Eleven impenetrable particles of unequal masses

Point particles of masses 4, 4, 6, 3, 6, 3, 3, 3, 6, 6 and 6 keep that order in a hard box of length 1. H = −Σ(1/mᵢ)∂ᵢ², and ψ vanishes at every contact, so this is a billiard in an 11-simplex. Bound its ground energy E, in units of π².

Bounds are rounded outwards (lower ones down, upper ones up). Percentages come from the printed bounds.

Equal masses m are free fermions with E = 506/m, and adding mass lowers E, so 253/3 ≤ E ≤ 506/3.

Let s₀, …, s₁₁ be the gaps. Their product φ is positive, and its local energy Hφ/φ, whose minimum is a lower bound (Barta), is 1/(2s₀s₁) + 1/(2s₁s₂) + 1/(3s₂s₃) + 2/(3s₃s₄) + 1/(3s₄s₅) + 2/(3s₅s₆) + 2/(3s₆s₇) + 2/(3s₇s₈) + 1/(3s₈s₉) + 1/(3s₉s₁₀) + 1/(3s₁₀s₁₁). Apply AM–GM with the weights (8, 6, 5, 8, 4, 7, 6, 7, 5, 5, 7)/68. The resulting monomial is least at s = (8, 14, 11, 13, 12, 11, 13, 13, 12, 10, 12, 7)/136, so π²E ≥ 8×68³/(7⁷·8⁸·10¹⁰·11²²·12³⁶·13³⁹·14¹⁴·18⁶·21¹⁴·24¹⁸·30¹⁵·32⁸·42⁷)^(1/68), or E ≥ 73.21.

Dropping the kinetic energy of every (k + 1)-th particle turns it into a wall that may stand anywhere. A block between walls costs e/length², and by Hölder the blocks together cost at least (Σ∛e)³. Unequal blocks are triangles and tetrahedra, certified by finite elements. Their e and all cube roots are rounded down.

k | frozen particles | blocks' masses and e | cost
1 | 1, 3, 5, 7, 9, 11 | (4) 1/4; (3) 1/3; (3) 1/3; (3) 1/3; (6) 1/6 | (0.629 + 0.693 + 0.693 + 0.693 + 0.550)³ ≥ 34.58
1 | 2, 4, 6, 8, 10 | (4) 1/4; (6) 1/6; (6) 1/6; (3) 1/3; (6) 1/6; (6) 1/6 | (0.629 + 0.550 + 0.550 + 0.693 + 0.550 + 0.550)³ ≥ 43.68
2 | 1, 4, 7, 10 | (4, 6) 1.031; (6, 3) 1.214; (3, 6) 1.214; (6) 1/6 | (1.010 + 1.066 + 1.066 + 0.550)³ ≥ 50.32
2 | 2, 5, 8, 11 | (4) 1/4; (6, 3) 1.214; (3, 3) 5/3; (6, 6) 5/6 | (0.629 + 1.066 + 1.185 + 0.941)³ ≥ 55.78
2 | 3, 6, 9 | (4, 4) 5/4; (3, 6) 1.214; (3, 3) 5/3; (6, 6) 5/6 | (1.077 + 1.066 + 1.185 + 0.941)³ ≥ 77.79
3 | 1, 5, 9 | (4, 6, 3) 3.506; (3, 3, 3) 14/3; (6, 6) 5/6 | (1.519 + 1.671 + 0.941)³ ≥ 70.49
3 | 2, 6, 10 | (4) 1/4; (6, 3, 6) 2.964; (3, 3, 6) 3.752; (6) 1/6 | (0.629 + 1.436 + 1.553 + 0.550)³ ≥ 72.40
3 | 3, 7, 11 | (4, 4) 5/4; (3, 6, 3) 3.907; (3, 6, 6) 3.054 | (1.077 + 1.575 + 1.450)³ ≥ 69.02
3 | 4, 8 | (4, 4, 6) 3.062; (6, 3, 3) 3.752; (6, 6, 6) 7/3 | (1.452 + 1.553 + 1.326)³ ≥ 81.23

Each particle moves in k of its k + 1 rows, so E ≥ 34.58 + 43.68 ≥ 78.26, E ≥ (50.32 + 55.78 + 77.79)/2 ≥ 91.94 and E ≥ (70.49 + 72.40 + 69.02 + 81.23)/3 ≥ 97.71. From above, try Πsᵃ, with a power a for each gap.

gap | adjacent Σ1/m | a | Σ(1/m)/(2a − 1) | mean s
s₀ | 1/4 | 5/4 | 1/6 | 3.5/46.5 = 0.075
s₁ | 1/4 + 1/4 = 1/2 | 3/2 | 1/4 | 4/46.5 = 0.086
s₂ | 1/4 + 1/6 = 5/12 | 3/2 | 5/24 | 4/46.5 = 0.086
s₃ | 1/6 + 1/3 = 1/2 | 3/2 | 1/4 | 4/46.5 = 0.086
s₄ | 1/3 + 1/6 = 1/2 | 3/2 | 1/4 | 4/46.5 = 0.086
s₅ | 1/6 + 1/3 = 1/2 | 3/2 | 1/4 | 4/46.5 = 0.086
s₆ | 1/3 + 1/3 = 2/3 | 7/4 | 4/15 | 4.5/46.5 = 0.097
s₇ | 1/3 + 1/3 = 2/3 | 7/4 | 4/15 | 4.5/46.5 = 0.097
s₈ | 1/3 + 1/6 = 1/2 | 3/2 | 1/4 | 4/46.5 = 0.086
s₉ | 1/6 + 1/6 = 1/3 | 5/4 | 2/9 | 3.5/46.5 = 0.075
s₁₀ | 1/6 + 1/6 = 1/3 | 5/4 | 2/9 | 3.5/46.5 = 0.075
s₁₁ | 1/6 | 1 | 1/6 | 3/46.5 = 0.065

With Σ(2a + 1) = 46.5 and the fourth column's sum, Dirichlet's integral gives π²E ≤ 45.5×44.5×(997/360)/4. A polynomial factor improves on it:

degree | terms | E ≤ | excess over 97.71 | time
0 | 1 | 142.1 | 45% | 9 ms
1 | 12 | 141.7 | 45% | 10 ms
2 | 78 | 130.8 | 34% | 20 ms
3 | 364 | 128.2 | 31% | 0.3 s

So 97.71 ≤ E ≤ 128.2, where the lower bound is that of k = 3. The last trial state has the mean gaps (0.069, 0.087, 0.083, 0.088, 0.088, 0.088, 0.098, 0.098, 0.088, 0.076, 0.076, 0.061).